Frustrating spins 3/2 on a 6-site fragment of the triangular lattice

All 6 sites have spin s = 3/2. H = Σ J Sᵢ·Sⱼ over 7 bonds:
J = 1 on 1–2, 2–5, 3–4, 4–5, 4–6
J = x on 2–4, 3–6
As x rises from 0, bound the first point x* at which the ground state's total spin changes.

Bounds are rounded outwards (lower ones down, upper ones up), and the intercepts and slopes of the states' lines are rounded up. Percentages come from the printed bounds.

Write H = A + xB. For x ≤ 0, Lieb–Mattis applies to the sublattices {1,3,5,6} and {2,4}, of spins 4×3/2 = 6 and 2×3/2 = 3, so S = 3. Let E be the lowest energy with S = 3, and F that of the other 9 sectors. Certified diagonalization (<0.1 s) gives, at x = 0:
S | multiplets | energy ≥ | slope ⟨B⟩ ≤
0 | 34 | −10.830 | 2.669
1 | 90 | −12.220 | 3.191
2 | 120 | −13.199 | 3.545
3 | 120 | −13.993 | 3.996
4 | 96 | −11.736 | 3.592
5 | 64 | −8.674 | 3.563
6 | 35 | −4.892 | 3.757
The 3 sectors left out have energy ≥ −0.412.

Split B into solvable pieces:
  S₂·S₄ ≥ −(3/2)×(3/2 + 1) = −3.75
  S₃·S₆ ≥ −(3/2)×(3/2 + 1) = −3.75
So B ≥ −3.75 − 3.75 = −7.5. By Weyl, F ≥ −13.199 − 7.5x while E's state at x = 0 gives E ≤ −13.992 + 3.996x, so x* ≥ 0.793/11.496 ≥ 0.0689.

E and F are concave, so they lie above their chords and below their states' lines ⟨A⟩ + x⟨B⟩. The spin holds while one of E's lines is under F's chords, and has changed once one of F's lines is under E's chords. A coarse scan first finds the spin changed at x = 1, so start there.
x = 1: E ≥ −11.365 with line −8.837 − 2.526x, and F ≥ −12.689 (S = 1) with line −9.394 − 3.294x.
  −13.992 + 3.996x minus F's chord is −0.793 at 0 and 2.693 at 1, so x* ≥ 1×0.793/3.486 ≥ 0.22.
  −9.394 − 3.294x minus E's chord is 4.599 at 0 and −1.323 at 1, so x* ≤ 1×4.599/5.922 ≤ 0.78.
x = 0.5: E ≥ −12.121 with line −13.811 + 3.383x, and F ≥ −12.101 (S = 2) with line −12.294 + 0.388x.
  [0, 0.5] is safe: at worst, at 0.5, −12.119 < −12.101.
  −13.811 + 3.383x minus F's chord is −0.0185 at 0.5 and 2.261 at 1, so x* ≥ 0.5 + 0.5×0.0185/2.2795 ≥ 0.504.
  −12.294 + 0.388x minus E's chord is 0.021 at 0.5 and −0.541 at 1, so x* ≤ 0.5 + 0.5×0.021/0.562 ≤ 0.519.
x = 0.53: E ≥ −12.0198 with line −13.7789 + 3.3193x, and F ≥ −12.0901 (S = 2) with line −12.2601 + 0.3209x.
  −13.7789 + 3.3193x minus F's chord is −0.01825 at 0.5 and 0.070429 at 0.53, so x* ≥ 0.5 + 0.03×0.01825/0.088679 ≥ 0.5061.
  −12.2601 + 0.3209x minus E's chord is 0.02135 at 0.5 and −0.070223 at 0.53, so x* ≤ 0.5 + 0.03×0.02135/0.091573 ≤ 0.5070.

So 0.5061 ≤ x* ≤ 0.5070. The width is 0.18% of the lower end, and Weyl's bound reached 14% of that end. To first order in x, S = 2 would cross at (−13.199 + 13.993)/(3.996 − 3.545) ≈ 1.76. Classical spins start to cant near 0.500. Further diagonalization finds a ground state with S = 2 at x = 0.509; S = 1 at x = 1, 1.5 and 2; S = 2 at x = 3; S = 1 at x = 5; S = 0 at x = 10.